CN¹²⁺ at a bond length of 1.5, lowest π state: a lower bound from the local energy, built term by term

An electron moves around two fixed nuclei on the z axis: A, of charge 7, at z = −0.75, and B, of charge 6, at z = 0.75. Its distances are a from A and b from B. E is the lowest level with angular momentum 1 about the z axis. In atomic units, without the constant Coulomb energy between A and B,
  H = −∇²/2 + V, with V = −7/a − 6/b.
A large variational calculation gives E ≈ −10.18032 (computed), and the continuum for this symmetry starts at 0. The task is to prove a lower bound without a basis set.

The configurations are |a − b| ≤ 1.5 ≤ a + b. Let c = (a² + b² − 2.25)/(2ab), the cosine of the angle between the directions to A and B. The lowest state is unique and has no nodes beyond those that its symmetry forces, so it is χ times a function of a and b, where χ = x + iy. As ∇²χ = 0, ∇²(χf) = χΔf, where Δf = ∇²f + 2∇χ·∇f/χ. Then
  |∇a|² = 1, |∇b|² = 1, ∇a·∇b = c, Δa = 4/a, Δb = 4/b.

The local energy of φ = χ exp(−S) is
  W = Hφ/φ = V + ΔS/2 − |∇S|²/2.
For any state ψ of this form, integration by parts gives ⟨ψ|H − W|ψ⟩ = ∫|∇ψ − ψ∇φ/φ|²/2 ≥ 0, so E ≥ inf W (Barta's inequality). Here S must be finite inside the region. It may have cusps, but no kink across a surface, which would add a delta function to W. W is concave in the coefficients of S, so optimizing them is a convex problem with one constraint for each configuration, and only a few constraints are active. Adding a multiple of f to S changes W at the rate Δf/2 − ∇S·∇f. It can raise the best bound by at most its coefficient times the sum of these rates, weighted by the active constraints' Lagrange multipliers. Limits are for ε → 0⁺. Where W diverges, the constraint is that its leading coefficient is not negative, and the rates are those of that coefficient. The rates use the printed coefficients. Multipliers and optimized values are only computed. The multipliers add up to 1, apart from those where W diverges, and negligible ones are left out. “Proved” means that W ≥ the bound, with its denominators cleared, was verified rigorously for all configurations by Bernstein subdivision. Proved bounds are rounded down, and the gaps and their percentages come from the bounds and E as printed.

Start with S = αa + βb, for which
  W = (2α − 7)/a + 2(β − 3)/b − α²/2 − β²/2 − αβc.
With β = 3 and α = 3.5, E ≥ −21.2 is proved, which leaves a gap of 11 to the computed E.
At the optimum, the active constraints are:
  (1) a = 1, b = 2.5 (on the axis, on the side of A): W = −α²/2 − αβ − β²/2 + 2α + 4β/5 − 47/5, multiplier 1
  (2) a = 1.5 + ε, b = ε (at B): εW → 2β − 6, multiplier 2.9
  (3) a = ε, b = 1.5 + ε (at A): εW → 2α − 7, multiplier 2.3
Constraint (1) lies on a = b − 1.5, where
  W = 2(β − 3)/b − (α + β)²/2 + 2(2α − 7)/(2b − 3).

Each new term comes from a scan of simple ones, with constants sized from the variational wave function. Every candidate in turn is added, with all the coefficients roughly optimized, and one is picked by how much of the gap it closes, with a penalty for a long Δf. The other candidates shown are sampled afterwards, favouring those that gain, but leaving out any that beat it or nearly tie. Pairs of the candidates shown are tried too, though some may be skipped. A pair is kept only if it looks clearly better than those tried that include the term picked and have no tiny coefficient. The search also tries dropping a term that it added earlier, or changing any constant in it. These tries are reported only when they are adopted.

Round 1. About 50 candidates are tried for a term γf, including these:
  f = b/(1 + a), Δf = 4/(b(1 + a)) − 4b/(a(1 + a)²) − 2c/(1 + a)² + 2b/(1 + a)³.
  f = a², Δf = 10. It makes ε²W → −2γ² at a = 1/ε + 1.5, b = 1/ε, so γ = 0.
  f = a²/(0.3 + a²), Δf = 300(3 + 2a²)/(3 + 10a²)³.
  f = ln(2 + (a − b)²), Δf = 8(a − b)/(a(2 + (a − b)²)) − 8(a − b)/(b(2 + (a − b)²)) + 4(1 − c)/(2 + (a − b)²) + 8(a − b)²(c − 1)/(2 + (a − b)²)².
  f = ln(4.5 + a − b), Δf = 4/(a(4.5 + a − b)) − 4/(b(4.5 + a − b)) + 2(c − 1)/(4.5 + a − b)².
  f = ln(0.3 + a), Δf = 4/(a(0.3 + a)) − 1/(0.3 + a)².
  f = ln(6.5 − a + b), Δf = −4/(a(6.5 − a + b)) + 4/(b(6.5 − a + b)) + 2(c − 1)/(6.5 − a + b)².
With all the coefficients optimized again:
  f | rates at (1), (2), (3) | weighted sum | best γ | bound
  b/(1 + a) | 0.025, 0.8, −3 | −4.6 | −4.9 | −15.6
  a²/(0.3 + a²) | −2.0, 0, 0 | −2 | no gain (meaning under about 1% of what is left to gain)
  ln(2 + (a − b)²) | −0.85, −1.4, −1.4 | −8.1 | −1.8 | −10.7
  ln(4.5 + a − b) | 0.4, −0.33, 0.67 | 0.98 | 19 | −11.2
  ln(0.3 + a) | −3.8, 0, 6.7 | 12 | no gain
  ln(6.5 − a + b) | −0.15, 0.4, −0.25 | 0.44 | 41 | −10.5
Keep ln(6.5 − a + b), so that S = αa + βb + γ ln(6.5 − a + b).
With γ = 41, β = −4.83 and α = 8.87, E ≥ −10.51 is proved, which leaves a gap of 0.33.
At the optimum, the active constraints are:
  (1) a = 0.537, b = 1.542 (on the side of A): multiplier 0.84
  (2) a = 1.57, b = 0.49 (on the side of B): multiplier 0.16

Round 2. About 50 candidates are tried for a term δf, including these:
  f = 1/(a² + b²), Δf = −2(9 + 2a² + 2b²)/(a² + b²)³.
  f = ln(1 + (a − b)²), Δf = 8(a − b)/(a(1 + (a − b)²)) − 8(a − b)/(b(1 + (a − b)²)) + 4(1 − c)/(1 + (a − b)²) + 8(a − b)²(c − 1)/(1 + (a − b)²)².
  f = (a − b)⁵, Δf = 20(a − b)⁴/a − 20(a − b)⁴/b + 40(1 − c)(a − b)³.
  f = a²/(1 + a), Δf = 10/(1 + a) − 8a/(1 + a)² + 2a²/(1 + a)³.
  f = a². It makes ε²W → −2δ² at a = 1/ε + 1.5, b = 1/ε, so δ = 0.
  f = a²/(2 + a²), Δf = 4(10 + a²)/(2 + a²)³.
With all the coefficients optimized again:
  f | rates at (1), (2) | weighted sum | best δ | bound
  1/(a² + b²) | 0.43, 0.60 | 0.46 | 0.16 | −10.44
  ln(1 + (a − b)²) | −0.35, −1.8 | −0.58 | −0.31 | −10.35
  (a − b)⁵ | −13, 5.5 | −10 | −0.0084 | −10.44
  a²/(1 + a) | 0.37, −0.65 | 0.21 | 0.37 | −10.45
  a²/(2 + a²) | 0.25, −0.39 | 0.15 | 0.43 | −10.45
Keep ln(1 + (a − b)²), so that S = αa + βb + γ ln(6.5 − a + b) + δ ln(1 + (a − b)²).
With δ = −0.3, γ = 29.3, β = −3 and α = 6.99, E ≥ −10.352 is proved, which leaves a gap of 0.17.
At the optimum, the active constraints are:
  (1) a = 0.49, b = 1.6 (on the side of A): multiplier 0.59
  (2) a = 0.84, b = 1.24 (on the side of A): multiplier 0.36
  (3) a = 1.7, b = 0.4 (on the side of B): multiplier 0.05

Round 3. About 45 candidates are tried for a term ηf, including these:
  f = ln(5 + b²), Δf = 10/(5 + b²) − 4b²/(5 + b²)².
  f = ln(1 + b²), Δf = 10/(1 + b²) − 4b²/(1 + b²)².
  f = ln(a + b), Δf = 4/(a(a + b)) + 4/(b(a + b)) − 2(1 + c)/(a + b)².
  f = (a − b)³, Δf = −12a²/b + 48a + 12b²/a − 48b − 12ac + 12bc.
With all the coefficients optimized again:
  f | rates at (1), (2), (3) | weighted sum | best η | bound
  ln(5 + b²) | −0.17, 0.30, 0.41 | 0.028 | 0.32 | −10.343
  ln(1 + b²) | −0.58, 0.49, 1.6 | −0.086 | −0.55 | −10.331
  ln(a + b) | −0.34, −0.22, −0.44 | −0.30 | −0.33 | −10.260
  (a − b)³ | −0.78, −3.0, −12 | −2.1 | −0.024 | −10.318
Keep ln(a + b), so that S = αa + βb + γ ln(6.5 − a + b) + δ ln(1 + (a − b)²) + η ln(a + b).
With η = −0.33, δ = −0.3, γ = 29, β = −2.79 and α = 7.097, E ≥ −10.263 is proved, which leaves a gap of 0.083.
At the optimum, the active constraints are:
  (1) a = 0.954, b = 1.304 (on the side of A): multiplier 0.42
  (2) a = 0.585, b = 1.688 (on the side of A): multiplier 0.42
  (3) a = 0.2, b = 1.3 (between A and B, on the side of A): multiplier 0.09
  (4) a = 1.77, b = 0.49 (on the side of B): multiplier 0.07
Constraint (3) lies on a = 0.75 + 0.5ℓ, b = 0.75 − 0.5ℓ for some ℓ, where
  W = 4δ/(1 + ℓ²) + 16δℓ/((1 + ℓ²)(3 + 2ℓ)) − 16δℓ/((1 + ℓ²)(3 − 2ℓ)) − 8δℓ²/(1 + ℓ²)² − 16γ/((13 − 2ℓ)(3 + 2ℓ)) + 16γ/((13 − 2ℓ)(3 − 2ℓ)) − 8γ/(13 − 2ℓ)² + 4(6α + 4η − 21)/(3(3 + 2ℓ)) + 8(3β + 2η − 9)/(3(3 − 2ℓ)) − (α − β + 4δℓ/(1 + ℓ²) − 4γ/(13 − 2ℓ))²/2.

Round 4. Try other constants in the term ln(6.5 − a + b), written as ln(1.5 + k − a + b):
  k = 1: −10.408
  k = 2: −10.245
Keep k = 2, so that S = αa + βb + γ ln(3.5 − a + b) + δ ln(1 + (a − b)²) + η ln(a + b).
With η = −0.33, δ = −0.24, γ = 9.8, β = −1.166 and α = 5.467, E ≥ −10.248 is proved, which leaves a gap of 0.068.
At the optimum, the active constraints are:
  (1) a = 0.98, b = 1.28 (on the side of A): multiplier 0.5
  (2) a = 1.62, b = 0.65 (on the side of B): multiplier 0.24
  (3) a = 0.53, b = 1.74 (on the side of A): multiplier 0.19
  (4) a = 0.145, b = 1.355 (between A and B, on the side of A): multiplier 0.07

Round 5. About 45 candidates are tried for a term ζf, including these:
  f = ln(5 + b²).
  f = b²/(5 + b), Δf = 10/(5 + b) − 8b/(5 + b)² + 2b²/(5 + b)³.
  f = ln(2 + (a − b)²).
  f = (a − b)², Δf = 20 − 8a/b − 8b/a − 4c.
  f = ln(2 − a + b), Δf = −4/(a(2 − a + b)) + 4/(b(2 − a + b)) + 2(c − 1)/(2 − a + b)².
With all the coefficients optimized again:
  f | rates at (1), (2), (3), (4) | weighted sum | best ζ | bound
  ln(5 + b²) | 0.087, 0.11, −0.57, 1.8 | 0.088 | no gain
  b²/(5 + b) | 0.11, 0.099, −0.54, 1.8 | 0.10 | no gain
  ln(2 + (a − b)²) | 1.05, −0.410, −0.919, −4.31 | −0.050 | −0.26 | −10.237
  (a − b)² | 2.33, −0.409, −2.46, −11.6 | −0.21 | −0.040 | −10.242
  ln(2 − a + b) | 0.28, 0.24, −0.47, −2.2 | −0.046 | −0.64 | −10.231
Keep ln(2 − a + b), so that S = αa + βb + γ ln(3.5 − a + b) + δ ln(1 + (a − b)²) + η ln(a + b) + ζ ln(2 − a + b).
With ζ = −0.6, η = −0.33, δ = −0.23, γ = 11.02, β = −1.258 and α = 5.554, E ≥ −10.234 is proved, which leaves a gap of 0.054.

In all, S = 5.554a − 1.258b + 11.02 ln(3.5 − a + b) − 0.23 ln(1 + (a − b)²) − 0.33 ln(a + b) − 0.6 ln(2 − a + b)
gives E ≥ −10.234. The gap is 0.49% of the first one, and 0.53% of the binding energy. Optimized, all the terms give −10.231, and leaving out one that was added earlier would give:
  without ln(3.5 − a + b): −10.58
  without ln(1 + (a − b)²): −10.355
  without ln(a + b): −10.321